Six impenetrable particles of unequal masses

Point particles of masses 2, 6, 6, 3, 3 and 3 keep that order in a hard box of length 1. H = −Σ(1/mᵢ)∂ᵢ², and ψ vanishes at every contact, so this is a billiard in a 6-simplex. Bound its ground energy E, in units of π².

Bounds are rounded outwards (lower ones down, upper ones up). Percentages come from the printed bounds.

Equal masses m are free fermions with E = 91/m, and adding mass lowers E, so 91/6 ≤ E ≤ 91/2.

Let s₀, …, s₆ be the gaps. Their product φ is positive, and its local energy Hφ/φ, whose minimum is a lower bound (Barta), is 1/(s₀s₁) + 1/(3s₁s₂) + 1/(3s₂s₃) + 2/(3s₃s₄) + 2/(3s₄s₅) + 2/(3s₅s₆). Apply AM–GM with the weights (8, 3, 4, 5, 4, 7)/31. The resulting monomial is least at s = (8, 11, 7, 9, 9, 11, 7)/62, so π²E ≥ 8×31³/(7¹⁴·8⁸·9¹⁸·11²²·12⁴·15⁵·16⁸·18³·21⁷·24⁴)^(1/31), or E ≥ 17.26.

Dropping the kinetic energy of every (k + 1)-th particle turns it into a wall that may stand anywhere. A block between walls costs e/length², and by Hölder the blocks together cost at least (Σ∛e)³. Unequal blocks are triangles and tetrahedra, certified by finite elements. Their e and all cube roots are rounded down.

k | frozen particles | blocks' masses and e | cost
1 | 1, 3, 5 | (6) 1/6; (3) 1/3; (3) 1/3 | (0.550 + 0.693 + 0.693)³ ≥ 7.256
1 | 2, 4, 6 | (2) 1/2; (6) 1/6; (3) 1/3 | (0.793 + 0.550 + 0.693)³ ≥ 8.439
2 | 1, 4 | (6, 6) 5/6; (3, 3) 5/3 | (0.941 + 1.185)³ ≥ 9.609
2 | 2, 5 | (2) 1/2; (6, 3) 1.214; (3) 1/3 | (0.793 + 1.066 + 0.693)³ ≥ 16.62
2 | 3, 6 | (2, 6) 1.555; (3, 3) 5/3 | (1.158 + 1.185)³ ≥ 12.86
3 | 1, 5 | (6, 6, 3) 3.054; (3) 1/3 | (1.450 + 0.693)³ ≥ 9.841
3 | 2, 6 | (2) 1/2; (6, 3, 3) 3.752 | (0.793 + 1.553)³ ≥ 12.91
3 | 3 | (2, 6) 1.555; (3, 3, 3) 14/3 | (1.158 + 1.671)³ ≥ 22.64
3 | 4 | (2, 6, 6) 3.665; (3, 3) 5/3 | (1.541 + 1.185)³ ≥ 20.25

Each particle moves in k of its k + 1 rows, so E ≥ 7.256 + 8.439 ≥ 15.69, E ≥ (9.609 + 16.62 + 12.86)/2 ≥ 19.54 and E ≥ (9.841 + 12.91 + 22.64 + 20.25)/3 ≥ 21.88. From above, try Πsᵃ, with a power a for each gap.

gap | adjacent Σ1/m | a | Σ(1/m)/(2a − 1) | mean s
s₀ | 1/2 | 3/2 | 1/4 | 4/27 = 0.148
s₁ | 1/2 + 1/6 = 2/3 | 3/2 | 1/3 | 4/27 = 0.148
s₂ | 1/6 + 1/6 = 1/3 | 5/4 | 2/9 | 3.5/27 = 0.130
s₃ | 1/6 + 1/3 = 1/2 | 3/2 | 1/4 | 4/27 = 0.148
s₄ | 1/3 + 1/3 = 2/3 | 3/2 | 1/3 | 4/27 = 0.148
s₅ | 1/3 + 1/3 = 2/3 | 3/2 | 1/3 | 4/27 = 0.148
s₆ | 1/3 | 5/4 | 2/9 | 3.5/27 = 0.130

With Σ(2a + 1) = 27 and the fourth column's sum, Dirichlet's integral gives π²E ≤ 26×25×(35/18)/4. A polynomial factor improves on it:

degree | terms | E ≤ | excess over 22.64 | time
0 | 1 | 32.02 | 41% | 5 ms
1 | 7 | 31.79 | 40% | 5 ms
2 | 28 | 29.29 | 29% | 9 ms
3 | 84 | 28.84 | 27% | 20 ms

So 22.64 ≤ E ≤ 28.84, where the lower bound is the cost of freezing particle 3, since each row is a bound by itself. The last trial state has the mean gaps (0.139, 0.153, 0.125, 0.144, 0.158, 0.157, 0.124).